Choosing N-representability conditions beyond P, Q and G: 11 electrons in 8 orbitals of HOO···H···SH with H1 1.19 Å from O2 and 1.56 Å from S

The reacting complex HOO···H···SH, with H1 1.19 Å from O2 and 1.56 Å from S, in a straight line. Bond lengths in Å: O2–O3 1.42. We keep 11 electrons in 8 atom-centred combinations of ROHF/6-31G* orbitals of the doublet, and freeze the other 24. They are 1 = sp(O2→O3), 2 = sp(O3→O2), 3 = s(H1), 4 = sp(S→H1), 5 = sp(S), 6 = sp(O2→H1), 7 = p(O2), 8 = p(S).

H = Σ h_pq E_pq + ½ Σ (pq|rs)(E_pq E_rs − δ_qr E_ps), where E_pq = a_p†a_q + b_p†b_q, and a and b annihilate up and down electrons. Our bounds are for this finite model, defined by these rounded integrals, with h_pq = h_qp, (pq|rs) = (qp|rs) = (rs|pq) and all others zero. Repulsion integrals under 3 were replaced by their mean field. All energies are in millihartree.
h11 = −4873, h22 = −3596, h33 = −4037, h44 = −3780, h55 = −3530, h66 = −5154, h77 = −4586, h88 = −3351, h12 = −375, h13 = −40, h14 = −6, h15 = −1, h16 = −219, h23 = −33, h24 = −5, h25 = 4, h26 = −138, h34 = −268, h35 = 65, h36 = −292, h45 = −313, h46 = −4, h56 = 14
(11|11) = 939, (11|22) = 499, (11|33) = 395, (11|44) = 218, (11|55) = 163, (11|66) = 805, (11|77) = 751, (11|88) = 182, (22|22) = 946, (22|33) = 276, (22|44) = 183, (22|55) = 148, (22|66) = 402, (22|77) = 396, (22|88) = 158, (33|33) = 844, (33|44) = 410, (33|55) = 260, (33|66) = 507, (33|77) = 397, (33|88) = 300, (44|44) = 603, (44|55) = 439, (44|66) = 250, (44|77) = 220, (44|88) = 463, (55|55) = 589, (55|66) = 179, (55|77) = 164, (55|88) = 459, (66|66) = 1009, (66|77) = 764, (66|88) = 203, (77|77) = 779, (77|88) = 185, (88|88) = 485
(12|12) = 14, (13|13) = 4, (16|16) = 76, (17|17) = 53, (26|26) = 3, (34|34) = 11, (35|35) = 6, (36|36) = 14, (37|37) = 4, (45|45) = 43, (48|48) = 50, (58|58) = 75, (67|67) = 75
(11|12) = 9, (11|13) = 15, (11|14) = 3, (11|16) = 39, (11|26) = 10, (11|34) = −3, (11|35) = −17, (11|36) = −27, (11|45) = 14, (11|46) = 11, (11|78) = −3, (22|12) = 12, (22|13) = 13, (22|16) = 38, (22|23) = −13, (22|24) = 4, (22|26) = −9, (22|35) = −9, (22|45) = 14, (33|13) = −6, (33|16) = 8, (33|26) = 9, (33|34) = 13, (33|35) = −43, (33|36) = 19, (33|45) = 31, (33|46) = −7, (44|13) = −3, (44|16) = 4, (44|24) = −3, (44|26) = 4, (44|34) = 15, (44|35) = −8, (44|45) = 52, (44|46) = 4, (44|56) = 3, (55|16) = 3, (55|34) = −15, (55|35) = 20, (55|45) = −9, (55|46) = 4, (55|78) = −3, (66|12) = −9, (66|13) = 8, (66|16) = 28, (66|26) = 13, (66|34) = −8, (66|35) = −24, (66|36) = −13, (66|45) = 17, (66|46) = 12, (66|56) = −3, (77|12) = −4, (77|13) = 11, (77|16) = 9, (77|26) = 9, (77|34) = −3, (77|35) = −17, (77|36) = −20, (77|45) = 14, (77|46) = 9, (77|78) = −3, (88|13) = −3, (88|26) = 3, (88|34) = −3, (88|35) = 3, (88|45) = 22, (88|46) = 3, (88|56) = 3, (88|78) = −3
(12|16) = 10, (16|36) = 3, (17|67) = 19, (34|35) = −3, (34|36) = −3, (34|45) = 5, (35|45) = −10, (36|46) = −3, (37|48) = 3, (48|58) = 31, (48|67) = 3

How cheaply can we bound the energy E of the lowest doublet to within 0.7? The variational 2-RDM (two-electron reduced density matrix) lower bound, or bootstrap, is a semidefinite program. Its unknowns are the one- and two-body moments (expectation values), and it minimizes ⟨H⟩ under conditions that the true state meets. The moments that it finds, the minimizer, need not be those of any state. They can be taken real, and averaged over spin rotations and the changes of orbitals' signs that leave H unchanged. For an open shell, averaging over rotations makes the program smaller but the bound weaker. We start with the sum rules ⟨N⟩ = 11, ⟨E_pq N⟩ = 11⟨E_pq⟩ and ⟨S²⟩ = ¾, and with ⟨O†O⟩ ≥ 0 for every O that removes two electrons (the P condition), adds two (Q) or moves one (G). At each step we try further conditions, going on to larger ones, up to a limit, if none gains much. We shortlist them by their results, and from that list keep the cheapest that meets the target, or else the cheapest that gains at least nine tenths as much as the best.

For orbital 1, say, α1 = a1†a1, β1 = b1†b1, α1′ = 1 − α1, n1 = E11, m1 = 2 − n1, q1 = n1 − 1, S1 is its spin, and z1 and s1 project on zero and single occupation. A configuration lists the number of electrons in each orbital. The upper bound comes from a trial state, here the lowest doublet eigenvector, at −27167.24. Its main configurations, with their weights rounded down, are 11022221 22.3%, 11122121 21.3%, 11112221 10.8%, 02022221 8.2%, 20122121 6.1%, 02122121 5.8%. Numbers are computed in floating point unless they are called proved. Proved bounds are rounded outwards. Unproved energies and gains can be off by 1 in their last digit, as we round them so that they add up. Working uses the printed numbers, an expectation value given without working uses the unrounded moments, and a 0 may be a small number rounded.

Step 1. P, Q and G give −27176.49, which leaves a gap of 9.25. We show a few of the moments, rounded, in units of 10⁻⁴. We mostly pick ones that differ a lot from the trial state's, or that a test below depends on.
moment | meaning | trial state | minimizer
q8 | excess electrons in p(S) | 207 | 1115
s8 | p(S) singly occupied | 9793 | 8885
m4q8 | holes in sp(S→H1) times excess electrons in p(S) | 118 | 908
S1·S2 | spin correlation of sp(O2→O3) and sp(O3→O2) | −4692 | −4700
S1·S7 | spin correlation of sp(O2→O3) and p(O2) | 7 | 71
E34 | an electron from sp(S→H1) to s(H1) | 5835 | 5931
E54 | an electron from sp(S→H1) to sp(S) | 22 | 286
Against the trial state, the minimizer changes the terms of H that move no electrons by −6.0. Among the others, it saves most on moving an electron from sp(S→H1) to sp(S) (−8.2), then an electron from sp(S→H1) to s(H1) (−6.2).

Erdahl's T1 condition is ⟨O†O + OO†⟩ ≥ 0 for any sum O of products of three annihilators. The three-body terms cancel. T2 is like T1, but for products of a creator followed by two annihilators. The negative eigenvalues of the whole T1 matrix, over spin orbitals, add up to −1057 in those units, with most weight on products of the orbitals 346 (13%), 126 (7%), 128 (7%) and 127 (5%). Those of T2 add up to −6169, led by 3†12 (3%), 1†12 (3%), 4†36 (2%) and 3†36 (2%).

To find the numbered tests, we scan thousands of simple inequalities at the minimizer, and pick a few that it breaks, favouring short ones with a large estimated gain. For contrast, we sometimes add one that it meets.

(1) This tests the amplitude for moving an electron from sp(O3→O2) to s(H1) with the T2 operators u = b1†a1a2, v = b7†a2a7 and w = b1†a1a3, writing (u,v) for ⟨u†v + vu†⟩.
(u,u) = ⟨α1β1′α2 + α1′β1α2′⟩ = ⟨½ s1 + ⅔ S1·S2⟩ = ½(6296) + ⅔(−4700) ≈ 14.7
(v,v) = ⟨α2α7β7′ + α2′α7′β7⟩ = ⟨½ m7 − z7 + ⅔ S2·S7⟩ = ½(538) − 30 + ⅔(−68) ≈ 194
(w,w) = ⟨α1β1′α3 + α1′β1α3′⟩ = ⟨½ s1 + ⅔ S1·S3⟩ = ½(6296) + ⅔(−119) ≈ 3069
(u,v) = ⟨a1†b7†b1a7⟩ = ⟨−⅔ S1·S7⟩ = −⅔(71) ≈ −47
(u,w) = ⟨a3†a2α1 − a3†a2β1⟩ = ⟨−⅙ E32 − ⅙ E32q1 − ⅓ E12E31⟩ = −⅙(−332) − ⅙(300) − ⅓(−598) ≈ 205
(v,w) = 0
For O = 15u + 3v − w, (O,O) = 225(14.7) + 9(194) + 3069 + 90(−47) − 30(205) − 6(0) = −2257.5, which is impossible. The trial state gives 1416.

Braces limit O to some orbitals. Three sets in braces give the orbitals for each of O's three factors. Doublet or quartet limits O to that spin. We can ask that a few orbitals have a positive reduced density matrix, with only the electron numbers and spins that the other orbitals can complete. Its higher moments are new unknowns, shared with any other condition on those orbitals.
A condition's cost is its number of Lagrange multipliers: one for an equation or inequality, and r(r + 1)/2 for each spin block with r rows, which makes 6304 for P, Q and G. Its least eigenvalue is that of its matrix at the current minimizer, in the moments' units, with a row for each distinct product of operators. Its gain is the rise in the bound when we add it and solve again. A density matrix has a row for each allowed state. Higher moments are chosen to make the least eigenvalue as large as possible, even where kept conditions share them.
To search for good orbitals for a type of condition, we estimate the gains of many choices, solve with up to three of the most promising, and list the best. Other candidates may just take the orbitals of a numbered test. In all we solve with 11 conditions, and list 6.
condition | cost | least eigenvalue | gain
T1 on {3,4,6} | 37 | −16 | 0.14
density matrix of {3,4,6} | 104 | −3.4 | 0.94
doublet T2 on {2,3,4,6}†{1,2}{1,2} | 136 | −24 | 0.30
T2 on {1,7}†{1,7}{2,3} | 172 | −9.6 | 0.11
T1 on {4,6}{1,2,3,4}{2,3,4,6} | 510 | −49 | 1.63
T2 on {1,2,3,4,5,6}†{1}{1,2,3} | 543 | −31 | 0.54
We keep T1 on {4,6}{1,2,3,4}{2,3,4,6}, and the gap falls to 7.62.

Step 2.
moment | meaning | trial state | minimizer
m7 | holes in p(O2) | 222 | 524
q8 | excess electrons in p(S) | 207 | 779
s8 | p(S) singly occupied | 9793 | 9219
E34 | an electron from sp(S→H1) to s(H1) | 5835 | 5920
E54 | an electron from sp(S→H1) to sp(S) | 22 | 199

The negative eigenvalues of T1 add up to −672, led by 128 (12%), 127 (10%), 368 (8%) and 126 (7%). Those of T2 add up to −5344, led by 1†12 (3%), 3†12 (2%), 4†36 (2%) and 8†12 (2%).

(2) X = q3 + q6 + q8 − m4, the electrons in s(H1), sp(S→H1), sp(O2→H1) and p(S) less 5, takes integer values, so X² ≥ X.
⟨X⟩ = ⟨q3 + q6 + q8 − m4⟩ = −2435 + 5371 + 779 − 3128 = 587
⟨X²⟩ = ⟨3 + m4 − s3 + 2 z4 − s6 − s8 − 2 q3m4 + 2 q3q6 + 2 q3q8 − 2 m4q6 − 2 m4q8 + 2 q6q8⟩ = 30000 + 3128 − 5403 + 2(135) − 4084 − 9219 − 2(899) + 2(−3652) + 2(−145) − 2(2219) − 2(597) + 2(472) = 612
⟨½X(X − 1)⟩ = ½(612) − ½(587) = 12.5, so it holds. The trial state gives 26.9.

We solve with 15 conditions, and list 9.
condition | cost | least eigenvalue | gain
density matrix of {3,4,6} | 104 | −2.2 | 0.41
doublet T2 on {2,3,4,6}†{1,2}{1,2} | 136 | −14 | 0.14
T2 on {2,3,4,6}†{1,2}{1,2} | 146 | −14 | 0.14
T1 on {1,2,6,7} | 220 | −26 | 0.44
T1 on {2,8}{1,2,6,7}{1,2,6,7} | 451 | −46 | 0.45
density matrix of {2,3,4,6} | 847 | −0.91 | 1.92
T1 on {1,2,3,6,7} | 875 | −30 | 0.77
T2 on {1,2,3,4,6}†{1,2,6}{1,2,6} | 1155 | −30 | 0.72
quartet T2 on {1,2,3,4,6} | 1275 | −34 | 1.75
We keep the density matrix of {2,3,4,6}, and the gap falls to 5.70.

Step 3.
moment | meaning | trial state | minimizer
q8 | excess electrons in p(S) | 207 | 537
s8 | p(S) singly occupied | 9793 | 9463
q6q8 | excess electrons in sp(O2→H1) times excess electrons in p(S) | 161 | 410
S1·S7 | spin correlation of sp(O2→O3) and p(O2) | 7 | 57
E34 | an electron from sp(S→H1) to s(H1) | 5835 | 5907

The negative eigenvalues of T1 add up to −681, led by 127 (11%), 126 (7%), 368 (6%) and 128 (6%). Those of T2 add up to −4710, led by 1†12 (3%), 2†12 (3%), 3†12 (3%) and 7†12 (2%).

(3) This tests the amplitude for moving an electron from s(H1) to sp(O2→H1) with the T2 operators u = E68a8, v = E38a8 and w = E58a8.
(u,u) = ⟨½ − ½ s8 − ½ q6q8⟩ = 5000 − ½(9463) − ½(410) = 63.5
(v,v) = ⟨½ − ½ s8 − ½ q3q8⟩ = 5000 − ½(9463) − ½(−131) = 334
(w,w) = ⟨½ − ½ q8 − ½ s8 + ½ m5q8⟩ = 5000 − ½(537) − ½(9463) + ½(49) = 24.5
(u,v) = ⟨−½ E63q8⟩ = −½(330) = −165
(u,w) = ⟨−½ E65q8⟩ = −½(1) = −0.5
(v,w) = ⟨−½ E35q8⟩ = −½(−54) = 27
For O = 2u + v − w, (O,O) = 4(63.5) + 334 + 24.5 + 4(−165) − 4(−0.5) − 2(27) = −99.5, which is impossible. The trial state gives 5.4.

(4) This tests the amplitude for moving an electron from sp(O3→O2) to s(H1) with the T2 operators u = b1†a1a2, v = b7†a2a7, w = b1†a1a3 and x = b6†a2a6.
(u,u) = ⟨α1β1′α2 + α1′β1α2′⟩ = ⟨½ s1 + ⅔ S1·S2⟩ = 13
(v,v) = ⟨α2α7β7′ + α2′α7′β7⟩ = ⟨½ m7 − z7 + ⅔ S2·S7⟩ = 142
(w,w) = ⟨α1β1′α3 + α1′β1α3′⟩ = ⟨½ s1 + ⅔ S1·S3⟩ = 3075
(x,x) = ⟨α2α6β6′ + α2′α6′β6⟩ = ⟨½ s6 + ⅔ S2·S6⟩ = 1950
(u,v) = ⟨a1†b7†b1a7⟩ = ⟨−⅔ S1·S7⟩ = −38
(u,w) = ⟨a3†a2α1 − a3†a2β1⟩ = ⟨−⅙ E32 − ⅙ E32q1 − ⅓ E12E31⟩ = 209
(u,x) = ⟨a1†b6†b1a6⟩ = ⟨−⅔ S1·S6⟩ = −81
(v,w) = 0
(v,x) = ⟨−a6†b7†b6a7⟩ = ⟨⅔ S6·S7⟩ = 6
(w,x) = 0
For O = 18u + 4v − w + x, (O,O) = 324(13) + 16(142) + 3075 + 1950 + 144(−38) − 36(209) + 36(−81) − 8(0) + 8(6) − 2(0) = −4355, which is impossible. The trial state gives 2406.

We solve with 15 conditions, and list 10.
condition | cost | least eigenvalue | gain
(3) alone | 1 | – | 0.05
(4) with any coefficients | 10 | −13 | 0.28
T2 on {1,6,7}†{2,3}{1,6,7} | 837 | −14 | 0.32
density matrix of {1,2,3,6} | 847 | −1.0 | 1.50
density matrix of {3,5,6,8} | 847 | −0.42 | 0.33
T1 on {1,2,3,6,7} | 875 | −26 | 0.72
doublet T2 on {1,2,3,4,6}†{1,2,6}{1,2,6} | 1035 | −33 | 0.35
T2 on {1,2,3,6}†{1,6}{1,2,3} | 1200 | −32 | 0.48
quartet T2 on {1,2,3,4,6} | 1275 | −30 | 0.76
T1 on {1,2,7}{1,6,7}{1,2,3,4,6} | 1312 | −28 | 0.83
We keep the density matrix of {1,2,3,6}, and the gap falls to 4.20.

Step 4.
moment | meaning | trial state | minimizer
q8 | excess electrons in p(S) | 207 | 468
s8 | p(S) singly occupied | 9793 | 9532
S6·S8 | spin correlation of sp(O2→H1) and p(S) | −61 | −209
E34 | an electron from sp(S→H1) to s(H1) | 5835 | 5898
E54 | an electron from sp(S→H1) to sp(S) | 22 | 109
Against the trial state, the minimizer changes the terms of H that move no electrons by −2.9. Among the others, it saves most on moving an electron from sp(S→H1) to s(H1) (−3.8), then an electron from sp(S→H1) to sp(S) (−2.7).

The negative eigenvalues of T1 add up to −297, led by 127 (16%), 128 (13%), 346 (7%) and 122 (7%). Those of T2 add up to −2729, led by 1†12 (4%), 2†12 (3%), 8†12 (2%) and 1†17 (2%).

We solve with 24 conditions, and list 12. From a long list like this one we also drop some at random, but never the best of all.
condition | cost | least eigenvalue | gain
T2 on {7,8}†{1,2}{1,2,3} | 157 | −45 | 0.02
density matrices of {1,2,4}, {1,2,5}, {1,2,7} and {1,2,8} | 416 | −3.3 | 0.11
density matrix of {1,2,6,7} | 847 | −0.54 | 0.67
T1 on {1,2,7}{1,6,7}{1,2,3,4,6} | 1312 | −17 | 0.37
T1 on {1,2,6}{1,2,7}{2,3,6,7,8} | 1312 | −34 | 0.35
T2 on {1,2,6,7,8}†{1,2,7}{1,2,8} | 2950 | −46 | 0.07
T1 on {1,2,6}{1,2,6,7,8}{1,2,3,5,6,7} | 3409 | −40 | 0.38
T1 on {1,2,3,4,6}{1,2,3,4,6}{2,3,4,5,6,7,8} | 7490 | −43 | 0.40
T2 on {1,2,3,6,7,8}†{1,2}{1,2,4,6,7,8} | 8745 | −59 | 0.26
quartet T2 on {1,3,4,5,6,7,8}†{1,3,4,6,7,8}{2,3,4,6,7,8} | 10878 | −18 | 0.75
all of T1 | 15792 | −44 | 0.84
T2 on {1,2,3,4,6,7,8}†{1,2,3,6}{1,2,3,4,6,7,8} | 47341 | −70 | 1.41
We keep T2 on {1,2,3,4,6,7,8}†{1,2,3,6}{1,2,3,4,6,7,8}, and the gap falls to 2.79.

Step 5.
moment | meaning | trial state | minimizer
q8 | excess electrons in p(S) | 207 | 499
s8 | p(S) singly occupied | 9793 | 9501
m4q8 | holes in sp(S→H1) times excess electrons in p(S) | 118 | 358
E34 | an electron from sp(S→H1) to s(H1) | 5835 | 5866
E54 | an electron from sp(S→H1) to sp(S) | 22 | 141

The negative eigenvalues of T1 add up to −50, led by 346 (22%), 122 (20%), 336 (10%) and 335 (7%). Those of T2 add up to −492, led by 1†12 (3%), 2†12 (3%), 3†36 (2%) and 5†12 (2%).

condition | cost | least eigenvalue | gain
doublet T2 on {1,2,3,5,6}†{1,2,3,4,6}{2,3,4,5,6} | 14535 | −5.6 | 0.03
all of T1 | 15792 | −6.0 | 0.36
T2 on {1,3,4,5,6,7,8}†{3,4,5,6}{1,3,4,6,7,8} | 45402 | −14 | 0.38
We keep all of T1, and the gap falls to 2.43.

Step 6.
moment | meaning | trial state | minimizer
q8 | excess electrons in p(S) | 207 | 467
s8 | p(S) singly occupied | 9793 | 9533
m4q8 | holes in sp(S→H1) times excess electrons in p(S) | 118 | 335
E34 | an electron from sp(S→H1) to s(H1) | 5835 | 5863
E54 | an electron from sp(S→H1) to sp(S) | 22 | 126

The negative eigenvalues of T2 add up to −333, led by 1†12 (3%), 2†12 (3%), 3†36 (2%) and 3†34 (2%).

We solve with 4 conditions, and list 3.
condition | cost | least eigenvalue | gain
density matrix of {1,2,3,4} | 847 | −0.03 | 0.05
doublet T2 on {1,3,4,5,6,7,8}†{3,4,5,6,8}{3,4,5,6,8} | 15400 | −3.9 | 0.03
T2 on {1,3,4,5,6,7,8}†{3,4,5,6}{1,3,4,6,7,8} | 45402 | −11 | 0.25
We keep T2 on {1,3,4,5,6,7,8}†{3,4,5,6}{1,3,4,6,7,8}, and the gap falls to 2.18.

In one more step we solve with 3 conditions, but the one that we would keep narrows the gap by only 2%. We stop without it.

T2′ extends T2 by letting each of its two squares add its own single annihilators, on any of the same orbitals, to O.
These six additions cost 110739, and fall short of the target. Leaving out each addition in turn would lose 0.00, 0.12, 0.05, 0.53, 0.23 and 0.25. For comparison, P, Q and G would leave 5.48 with all of T1 at a cost of 15792, or 0.24 with all of T2′ at a cost of 164856.

For the member of the multiplet with Sz = S, which S₊ annihilates, instead of the average over rotations, P, Q and G alone would cost 18200 and leave an energy gap of 5.98.

For the conditions that we kept, the Lagrange multipliers write H as a constant plus terms with nonnegative expectation values (a sum-of-squares certificate, too long to print). Rounding them and the trial state, checking in exact arithmetic and rounding the result outwards proves −27169.43 ≤ E ≤ −27167.24.
Evaluating the certificate in the trial state shows where the remaining gap is, rounded so as to add up: 0.46 in Q, 0.44 in G, 0.09 in the density matrix of {2,3,4,6}, 0.04 in the density matrix of {1,2,3,6}, 0.40 in T2 on {1,2,3,4,6,7,8}†{1,2,3,6}{1,2,3,4,6,7,8}, 0.28 in all of T1 and 0.47 in T2 on {1,3,4,5,6,7,8}†{3,4,5,6}{1,3,4,6,7,8}. The other conditions have under 0.01 each.